One electron on the bare nuclei of C₄H₈O₂ (SMILES C=C(OC)OC)

The 14 nuclei of C₄H₈O₂ are fixed by this idealized Z-matrix, in bohr and degrees:
C1
C2 C1 2.55
O3 C2 2.6 C1 125
C4 O3 2.7 C2 118 C1 0
O5 C2 2.65 C1 116 O3 180
C6 O5 2.7 C2 114 C1 180
H7 C1 2.05 C2 124 O3 0
H8 C1 2.05 C2 120 O3 180
H9 C4 2.05 O3 108 C2 180
H10 C4 2.05 O3 111 C2 60
H11 C4 2.05 O3 111 C2 −60
H12 C6 2.05 O5 108 C2 180
H13 C6 2.05 O5 111 C2 −60
H14 C6 2.05 O5 111 C2 60
One nonrelativistic electron in ℝ³ has H = −½Δ − Σ Zᵢ/rᵢ in atomic units. We enclose the deepest levels of this ion, C₄H₈O₂⁴⁷⁺.

Bounds are rounded outwards (lower ones down, upper ones up). Percentages come from the printed numbers.

Near a nucleus Z, the other 13 attract by Φ + U₁ + U₂ + …, where the multipole Uₗ has the angular mean square (Mₗrˡ)²/(2l+1), so M₁ is the field. Its 1s level should be near e = −Z²/2 − Φ. Distances are shown rounded, but all sums use them unrounded.
C1: Φ = 6/2.55 + 8/4.57 + 6/5.34 + 8/4.41 + 6/6.81 + 2×1/2.05 + 1/7.35 + 2×1/5.29 + 1/8.27 + 2×1/7.42 ≈ 9.804, so e ≈ −27.804. The fields, 0.92 from C2, 0.41 from O5, 0.38 from O3, 0.24 from H7 and 9 more, combine to M₁ = 1.68; M₂ = 0.515 and M₃ = 0.208.
C2: Φ = 6/2.55 + 8/2.6 + 6/4.54 + 8/2.65 + 6/4.49 + 1/4.07 + 1/3.99 + 1/6.23 + 2×1/5.12 + 1/6.21 + 2×1/5.03 ≈ 12.713, so e ≈ −30.713. The fields, 1.2 from O3, 1.1 from O5, 0.92 from C1, 0.30 from C6 and 9 more, combine to M₁ = 0.521; M₂ = 0.722 and M₃ = 0.376.
O3: Φ = 6/4.57 + 6/2.6 + 6/2.7 + 8/4.52 + 6/5.01 + 1/5.21 + 1/6.40 + 1/3.86 + 2×1/3.93 + 1/7.05 + 2×1/4.90 ≈ 10.475, so e ≈ −42.475. The fields, 0.89 from C2, 0.82 from C4, 0.39 from O5, 0.29 from C1 and 9 more, combine to M₁ = 1.31; M₂ = 0.564 and M₃ = 0.206.
C4: Φ = 6/5.34 + 6/4.54 + 8/2.7 + 8/6.98 + 6/7.71 + 1/4.87 + 1/7.39 + 3×1/2.05 + 1/9.75 + 2×1/7.44 ≈ 9.508, so e ≈ −27.508. The fields, 1.1 from O3, 0.29 from C2, 0.24 from H9, 0.24 from H10 and 9 more, combine to M₁ = 1.59; M₂ = 0.377 and M₃ = 0.250.
O5: Φ = 6/4.41 + 6/2.65 + 8/4.52 + 6/6.98 + 6/2.7 + 1/6.34 + 1/4.78 + 1/8.39 + 2×1/7.62 + 1/3.86 + 2×1/3.93 ≈ 9.992, so e ≈ −41.992. The fields, 0.85 from C2, 0.82 from C6, 0.39 from O3, 0.31 from C1 and 9 more, combine to M₁ = 1.58; M₂ = 0.501 and M₃ = 0.207.
C6: Φ = 6/6.81 + 6/4.49 + 8/5.01 + 6/7.71 + 8/2.7 + 1/8.54 + 1/7.45 + 1/8.55 + 2×1/8.67 + 3×1/2.05 ≈ 9.618, so e ≈ −27.618. The fields, 1.1 from O5, 0.32 from O3, 0.30 from C2, 0.24 from H12 and 9 more, combine to M₁ = 1.58; M₂ = 0.360 and M₃ = 0.243.

Cutting space into disjoint balls and their exterior, with Neumann conditions, lowers every level. For a nucleus alone in a ball of radius d, the slopes of hydrogen's regular s and p solutions at Zd give floors, in units of Z²: O (d = 0.7) has its first two levels above −0.503×64 and −0.181×64; C (d = 0.8) has its first two levels above −0.509×36 and −0.193×36; H (d = 0.6) has no level under −2.557. In C2's ball the others attract by at most Σ Z/(distance − 0.8) ≈ 6/1.75 + 8/1.8 + 6/3.74 + 8/1.85 + 6/3.69 + 1/3.27 + 1/3.19 + 1/5.43 + 2×1/4.32 + 1/5.41 + 2×1/4.23, which rounds up to 17.4. The exterior's potential is harmonic, so it is lowest on some ball's surface. For each ball, here are that attraction, the floors under its first two levels, and the floor under the potential on its surface.
ball | others | first | second | surface
C1 | 12.8 | −31.2 | −19.8 | −20.3
C2 | 17.4 | −35.8 | −24.4 | −24.9
O3 | 13.2 | −45.4 | −24.8 | −24.7
C4 | 12.6 | −31.0 | −19.6 | −20.1
O5 | 12.6 | −44.8 | −24.2 | −24.1
C6 | 12.7 | −31.1 | −19.7 | −20.2
H13 (the worst H) | 12.9 | −15.5 | – | −14.6
So at most 6 levels lie under ρ = −24.9, set by C2's surface, and the ground energy is at least −45.4, against −1152 for the united atom.

With that count, Temple's lower bound lies about σ²/(−24.9 − e) under the energy of a trial function with variance σ². A plain 1s has σ² ≈ M₁²/Z² + 9M₂²/2Z⁴ + 45M₃²/Z⁶. The factor 1 + Σ Uₗ(1/(lZ²) + r/((l+1)Z)), over l ≤ L, cancels those multipoles and gains about 9M₁²/4Z⁴ + 15M₂²/2Z⁶ + 525M₃²/8Z⁸.
C1: σ² ≈ 1.68²/36 + 0.515²/288 + 0.208²/1037 ≈ 0.079, and with every remainder bounded it is at most 0.080, costing 0.080/2.90 = 0.028. Polarizing gains 0.0049 + 4.3×10⁻⁵ + 1.7×10⁻⁶, and leaves σ² ≤ 0.0018, 0.00031, 0.00024 for L = 1, 2, 3.
C2: σ² ≈ 0.521²/36 + 0.722²/288 + 0.376²/1037 ≈ 0.0095, and with every remainder bounded it is at most 0.0097, costing 0.0097/5.81 = 0.0017. Polarizing gains 0.00047 + 8.4×10⁻⁵ + 5.5×10⁻⁶, and leaves σ² ≤ 0.0021, 0.00018, 1.7×10⁻⁵ for L = 1, 2, 3.
O3: σ² ≈ 1.31²/64 + 0.564²/910 + 0.206²/5825 ≈ 0.027, and with every remainder bounded it is at most 0.028, costing 0.028/17.6 = 0.0016. Polarizing gains 0.00094 + 9.1×10⁻⁶ + 1.7×10⁻⁷, and leaves σ² ≤ 0.00039, 1.7×10⁻⁵, 7.4×10⁻⁶ for L = 1, 2, 3.
C4: σ² ≈ 1.59²/36 + 0.377²/288 + 0.250²/1037 ≈ 0.071, and with every remainder bounded it is at most 0.072, costing 0.072/2.61 = 0.028. Polarizing gains 0.0044 + 2.3×10⁻⁵ + 2.4×10⁻⁶, and leaves σ² ≤ 0.0012, 0.00029, 0.00021 for L = 1, 2, 3.
O5: σ² ≈ 1.58²/64 + 0.501²/910 + 0.207²/5825 ≈ 0.039, and with every remainder bounded it is at most 0.040, costing 0.040/17.1 = 0.0023. Polarizing gains 0.0014 + 7.2×10⁻⁶ + 1.7×10⁻⁷, and leaves σ² ≤ 0.00032, 2.4×10⁻⁵, 1.5×10⁻⁵ for L = 1, 2, 3.
C6: σ² ≈ 1.58²/36 + 0.360²/288 + 0.243²/1037 ≈ 0.070, and with every remainder bounded it is at most 0.071, costing 0.071/2.72 = 0.026. Polarizing gains 0.0043 + 2.1×10⁻⁵ + 2.3×10⁻⁶, and leaves σ² ≤ 0.0011, 0.00028, 0.00020 for L = 1, 2, 3.

Lehmann's method treats the 6 functions together: if (H−λ)(H−ρ) is negative on the span of m of them, m levels lie between λ and ρ. Terms between sites are bounded by Cauchy–Schwarz. This and Ritz's upper bounds take 0.8 s of interval arithmetic. The table has each level's enclosure without polarization, its widths before rounding as L grows, and the best enclosure.
level | near | L=0 | widths at L=1, 2, 3 | best | width/Φ
1 | O3 | [−42.4769, −42.4753] | 2×10⁻⁵, 9×10⁻⁷, 4×10⁻⁷ | [−42.4762650, −42.4762646] | 4×10⁻⁶%
2 | O5 | [−41.9943, −41.9919] | 2×10⁻⁵, 1×10⁻⁶, 7×10⁻⁷ | [−41.9933700, −41.9933692] | 8×10⁻⁶%
3 | C2 | [−30.7149, −30.7131] | 0.0004, 3×10⁻⁵, 3×10⁻⁶ | [−30.713761, −30.713756] | 4×10⁻⁵%
4 | C1 | [−27.832, −27.803] | 0.0006, 0.0001, 7×10⁻⁵ | [−27.80888, −27.80879] | 0.0009%
5 | C6 | [−27.645, −27.618] | 0.0004, 9×10⁻⁵, 7×10⁻⁵ | [−27.62254, −27.62247] | 0.0007%
6 | C4 | [−27.536, −27.507] | 0.0004, 0.0001, 7×10⁻⁵ | [−27.51251, −27.51243] | 0.0008%

The O levels spread over at least 0.482, from O3 up to O5. The C levels spread over at least 3.20, from C2 up to C4. To more digits C1's e is in [−27.8038355, −27.8038354], so level 4 lies between 0.00495 and 0.00505 below it. The balls' −45.4 was 6.9% too low.